Effective mass along ∇y from the ground state's density, in a monoclinic lattice with space group P2/m

In the infinite continuum, H = −∇² + (∇²√ρ)/√ρ has ground state √ρ, where

ρ = 1 − 0.15 C₁ − 0.35 C₂ − 0.08 C₃
C₁ = cos y
C₂ = cos x cos y
C₃ = cos z

The coordinates are the phases of the reciprocal basis vectors, in which ∇² = ∂x² + 0.5∂x∂z + 0.75∂y² + 2∂z². For small k along ∇y the lowest band is φ|k|². Bound φ = m/m*, which is also a mean-field condensate's superfluid fraction at this density.

Bounds are rounded outwards (lower ones down, upper ones up). Percentages come from the printed numbers.

For periodic u, the state √ρ exp(iκ(y + u)) has energy κ²J, where J = ⟨ρ|∇(y + u)|²⟩ is a mean over the cell. The best u is exact to order κ², so φ = min J/0.75. Term by term, 0.42 ≤ ρ ≤ 1.58, so φ ≥ 0.42. By Cauchy–Schwarz, any conserved current also gives a lower bound. A uniform one gives φ ≥ 1/⟨1/ρ⟩ ≥ 0.94, and straight streamlines (Leggett) the mean of each line's harmonic mean, φ ≥ 0.95. At fixed y, ρ averages to 1 − 0.15 cos y, so the best u(y) gives the harmonic mean of that, φ ≤ 0.989.

Any u has a residual r = ∇·ρ∇(y + u), and correcting it would lower J by exactly ⟨r (−∇·ρ∇)⁻¹ r⟩. Replacing ρ there by its extremes puts the minimum between J − R/0.42 and J − R/1.58, where R = ⟨r (−∇²)⁻¹ r⟩. These eight waves are needed, with −∇²f = tf:

wave | t | mean square
f₁ = sin y | 0.75 | 1/2
f₂ = cos x sin y | 1.75 | 1/4
f₃ = sin y cos z | 2.75 | 1/4
f₄ = sin 2y | 3 | 1/2
f₅ = cos(x − z) sin y | 3.25 | 1/4
f₆ = cos x sin 2y | 4 | 1/4
f₇ = cos(x + z) sin y | 4.25 | 1/4
f₈ = cos 2x sin 2y | 7 | 1/4

∇y·∇C₁ = −0.75 f₁, ∇y·∇C₂ = −0.75 f₂ and ∇y·∇C₃ = 0. So u = 0 has r = 0.1125 f₁ + 0.2625 f₂ and R = 0.1125²×(1/2)/0.75 + 0.2625²×(1/4)/1.75 ≈ 0.01828, giving 0.941 ≤ φ ≤ 0.985, which gains nothing from below. Next vary u in f₁ and f₂.

−∇·(C₁∇f₁) = (3/4) f₄
−∇·(C₂∇f₁) = (3/4) f₆
−∇·(C₃∇f₁) = (3/4) f₃
−∇·(C₁∇f₂) = (5/4) f₆
−∇·(C₂∇f₂) = (3/8) f₄ + (7/8) f₈
−∇·(C₃∇f₂) = (3/4) f₅ + f₇

With coefficients c₁ and c₂, J = 0.75 − 0.1125 c₁ − 0.13125 c₂ + 0.375 c₁² + 0.4375 c₂². Near its minimum, u = 0.15 f₁ + 0.15 f₂ has J ≈ 0.73172 and
r = 0.009 f₃ + 0.0365625 f₄ + 0.009 f₅ + 0.0675 f₆ + 0.012 f₇ + 0.0459375 f₈.
Then R ≈ 0.000605 (its largest parts being 47% from f₆, 37% from f₄ and 12% from f₈), so 0.9737 ≤ φ ≤ 0.9752. The best u has the symmetry of ∇y·∇ρ, and all such waves up to a cutoff give:

symmetrized waves in u | J/0.75 ≤ | φ ≥ | φ ≤ | width/(1 − φ) | time
2 with t ≤ 1.75 | 0.9757 | 0.9737 | 0.9752 | 5.9% | 1 ms
5 with t ≤ 3.25 | 0.97531 | 0.97408 | 0.97499 | 3.6% | 0.8 ms
11 with t ≤ 5.75 | 0.97490 | 0.97456 | 0.97481 | 0.99% | 0.7 ms
25 with t ≤ 10.25 | 0.974746 | 0.974722 | 0.974740 | 0.071% | 1 ms
57 with t ≤ 17 | 0.97473462 | 0.97473386 | 0.97473442 | 0.0022% | 1 ms

So 1.02592047 ≤ m*/m ≤ 1.02592107. Second order in ρ − 1 gives 1 − 0.01828/0.75, which is provably too high, by about 3.5% of 1 − φ. Along ∇x, φ lies in [0.9818, 0.9819], so that direction is lighter. Along ∇z, φ lies in [0.9961, 0.9962], so that direction is lighter.

Changing the modulation gives:

ρ | second order | certified φ
1 − 0.075 C₁ − 0.175 C₂ − 0.04 C₃ | 0.9939 | [0.9938, 0.9939]
1 − 0.35 C₂ − 0.08 C₃ | 0.9869 | [0.9866, 0.9867]
1 − 0.15 C₁ − 0.08 C₃ | 0.9888 | [0.9886, 0.9887]
1 − 0.15 C₁ − 0.35 C₂ | 0.9756 | [0.9747, 0.9748]